Choosing moments to bound the energy of calicene in the Hubbard model

The molecule is C₈H₆, with the SMILES C1=CC(=C2C=C2)C=C1. Its eight carbons, numbered in that order, have one π orbital each, and the nine bonds are 1–2–3–4–5–6, 7–8, 1–8, 3–7 and 4–6. The Hamiltonian is H = −t Σ hᵢⱼ + U Σ nᵢ↑nᵢ↓, where hᵢⱼ = Σσ (c†ᵢσ cⱼσ + h.c.) hops along a bond. Here t = 1 and U = 3, so energies are in units of t.

E₀ is the lowest energy of this finite lattice model with eight π electrons. Which of 11 families of constraints raise a lower bound on it most cheaply?

Bounds are rounded outwards (lower ones down, upper ones up). Unless stated otherwise, gaps and percentages come from the printed numbers.

The Hückel levels are −2.359, −1.816, −0.677, −0.618, 0.871, 1, 1.618 and 1.980, so eight free electrons close a shell below a gap of 1.489, at a total of −10.94. With the interaction, the best determinant found, which breaks spin symmetry with |n↑ − n↓| up to 0.44, gives E₀ ≤ −4.7382, and a Lanczos vector of spin 0 over 4900 determinants gives E₀ ≤ −5.7836. Their difference, 1.0454, serves as the correlation energy.

A ground state makes the matrix ⟨A†B⟩ positive semidefinite for A, B in any list of operators, and has ⟨A†(Σnᵢ − 8)⟩ = 0, so the least ⟨H⟩ under these conditions is a lower bound. The first list has 1, cᵢσ, nᵢ, nᵢ↑nᵢ↓, cᵢ↑cᵢ↓, the spins Sᵢ and their adjoints. Averaging over spin rotations and the four permutations of the atoms that preserve H leaves 105 unknown moments, and the bound is −10.0635. No state has the optimal moments found. They make atom 3 empty, single and double with probabilities p₀ = 0.000, p₁ = 1.000 and p₂ = 0.000, for which Cauchy–Schwarz limits √(⟨h₂₃⟩² + ⟨h₃₄⟩² + ⟨h₃₇⟩²) to √(8p₁)(√p₀ + √p₂) = 0.00, yet they have √(0.867² + 1.442² + 0.867²) = 1.89.

At atom 3 the equations of motion are
  [c₃↑, H] = −c₂↑ − c₄↑ − c₇↑ + 3n₃↓c₃↑,
  [n₃↓c₃↑, H] = 3n₃↓c₃↑ − (n₃↓c₂↑ − S⁻₃c₂↓ + c†₂↓c₃↑c₃↓) − (n₃↓c₄↑ − S⁻₃c₄↓ + c†₄↓c₃↑c₃↓) − (n₃↓c₇↑ − S⁻₃c₇↓ + c†₇↓c₃↑c₃↓).
They suggest some of these 11 candidates, each taken together with adjoints, spin-rotated images and i ↔ j:
- Hubbard operators: nᵢ↓cᵢ↑ on the 8 atoms
- singlet pairs: cᵢ↑cⱼ↓ − cᵢ↓cⱼ↑ on the 9 bonds
- triplet pairs: cᵢ↑cⱼ↑ on the 9 bonds
- spin-dressed electrons: Sᶻᵢcⱼ↑ + S⁻ᵢcⱼ↓ on the 9 bonds
- charge-dressed electrons: nᵢcⱼ↑ on the 9 bonds
- electron triples: cᵢ↑cᵢ↓cⱼ↑ on the 9 bonds
- assisted hops: Σσ (nᵢ,−σ − ½)c†ᵢσ cⱼσ on the 9 bonds
- distant spin dressings: Sᶻᵢcₖ↑ + S⁻ᵢcₖ↓ on the 9 pairs i, k two bonds apart
- distant pairs: cᵢσ cₖσ′ on the 9 pairs i, k two bonds apart
- three-site operators: the spin-½ parts of c†cc, one factor per atom, on the 10 connected triples
- two-site density matrices: ρ ⪰ 0 on the 9 bonds

Each round tries every candidate left. The table gives the share of the remaining gap that it closes, and in brackets the moments that it adds. Of those that close at least 2% and a third of the round's largest share, the best per added moment is kept. A row ends when its family is kept. We stop after six rounds. Figures for sets whose bounds aren't printed use unrounded values.

candidate | round 1 | round 2 | round 3 | round 4 | round 5 | round 6
Hubbard operators | 82% (39) | 76% (23)
singlet pairs | 52% (54) | 34% (44) | 4% (44) | 0% (44) | 0% (44) | 0.2% (37)
triplet pairs | 0% (13) | 9% (13) | 1% (13) | 0% (13) | 0% (13) | 0% (6)
spin-dressed electrons | 0% (114) | 34% (98) | 67% (138)
charge-dressed electrons | 57% (113) | 31% (97) | 20% (137) | 13% (205) | 18% (257)
electron triples | 0% (90) | 8% (78) | 0% (78) | <0.1% (71) | 0% (71) | 0% (64)
assisted hops | 48% (236) | 26% (220) | 5% (215) | <0.1% (212) | 1% (212) | 0.1% (175)
distant spin dressings | 0% (114) | 17% (114) | 26% (140) | 48% (207)
distant pairs | 4% (65) | 14% (65) | 0% (56) | 7% (56) | 0% (48) | 0% (48)
three-site operators | 0% (561) | 11% (561) | 17% (688) | 37% (913) | 38% (1057) | 64% (1105)
two-site density matrices | 40% (16)

round | added | moments | largest block | seconds for the kept set | E₀ ≥ | gap/correlation energy
1 | two-site density matrices | 121 | 10 | 0.2 | −8.3568 | 246%
2 | Hubbard operators | 144 | 10 | 0.2 | −6.4139 | 60%
3 | spin-dressed electrons | 282 | 20 | 0.3 | −5.9919 | 20%
4 | distant spin dressings | 489 | 29 | 0.6 | −5.8918 | 10%
5 | charge-dressed electrons | 746 | 39 | 1.5 | −5.8728 | 8.5%
6 | three-site operators | 1851 | 69 | 13 | −5.8158 | 3.1%

The spin-dressed electrons work together with the two-site density matrices: they raise the bound by under 0.001 in round 1, but by 0.887 in round 2. Once the Hubbard operators are in, the gain from singlet pairs falls from 0.870 to 0.027. Leaving one family out of the final set multiplies its gap by 1.01 (two-site density matrices), 5.6 (Hubbard operators), 5.9 (spin-dressed electrons), 2.1 (distant spin dressings), 2.1 (charge-dressed electrons) and 2.8 (three-site operators).

Here are some uncertified moments of the optima found, beside the symmetry-averaged trial state's. Some spin correlations are left out.

moment | round 1 | round 2 | round 6 | trial state
⟨n₁⟩ | 1.007 | 1.009 | 1.073 | 1.077
⟨n₂⟩ | 1.005 | 1.009 | 1.077 | 1.082
⟨n₃⟩ | 1.022 | 1.046 | 1.098 | 1.105
⟨n₄⟩ | 0.977 | 0.963 | 0.888 | 0.880
⟨n₅⟩ | 0.988 | 0.978 | 0.857 | 0.849
⟨n₁↑n₁↓⟩ | 0.068 | 0.119 | 0.182 | 0.189
⟨n₂↑n₂↓⟩ | 0.067 | 0.105 | 0.182 | 0.190
⟨n₃↑n₃↓⟩ | 0.074 | 0.170 | 0.223 | 0.231
⟨n₄↑n₄↓⟩ | 0.068 | 0.104 | 0.116 | 0.118
⟨n₅↑n₅↓⟩ | 0.075 | 0.092 | 0.083 | 0.083
⟨h₁₂⟩ | 1.273 | 1.173 | 1.337 | 1.369
⟨h₁₈⟩ | 1.248 | 1.067 | 0.923 | 0.910
⟨h₂₃⟩ | 0.985 | 0.930 | 0.845 | 0.835
⟨h₃₄⟩ | 1.306 | 1.111 | 1.235 | 1.256
⟨h₄₅⟩ | 0.886 | 0.794 | 0.778 | 0.784
⟨S₁·S₂⟩ | – | – | −0.371 | −0.375
⟨S₁·S₈⟩ | – | – | −0.170 | −0.154
⟨S₂·S₃⟩ | – | – | −0.123 | −0.109
⟨S₃·S₄⟩ | – | – | −0.267 | −0.268

The mean occupations per one-electron orbital, each rounded on its own, are:

level | round 1 | round 2 | round 6 | trial state
−2.359 | 1.994 | 1.941 | 1.917 | 1.921
−1.816 | 1.999 | 1.908 | 1.896 | 1.895
−0.677 | 1.868 | 1.671 | 1.751 | 1.765
−0.618 | 1.609 | 1.545 | 1.809 | 1.840
0.871 | 0.107 | 0.392 | 0.274 | 0.255
1.000 | 0.388 | 0.399 | 0.141 | 0.119
1.618 | 0.003 | 0.079 | 0.121 | 0.116
1.980 | 0.032 | 0.065 | 0.092 | 0.089

With the multipliers checked in interval arithmetic, the families kept give −5.8158 ≤ E₀ ≤ −5.7836. For other values of U, here is the bracket with the first list and Hubbard operators, and the share of it that one more family closes.

U | 1 | 2 | 4 | 8 | 16
E₀ ≤ | −8.964 | −7.230 | −4.699 | −2.617 | −1.357
E₀ ≥ | −9.040 | −7.566 | −5.774 | −3.788 | −2.135
singlet pairs | 0% | 2% | 14% | 14% | 15%
triplet pairs | 0% | 0% | 0% | 0% | 0%
spin-dressed electrons | 67% | 71% | 70% | 69% | 73%
charge-dressed electrons | 48% | 42% | 23% | 20% | 16%
electron triples | 0% | 0% | 0% | 0% | 0%
assisted hops | 2% | 7% | 17% | 20% | 23%
distant spin dressings | 35% | 32% | 20% | 14% | 7%
distant pairs | 0% | 0% | 0% | 0% | 0%
three-site operators | 22% | 23% | 16% | 11% | 6%
two-site density matrices | 1% | 12% | 15% | 14% | 15%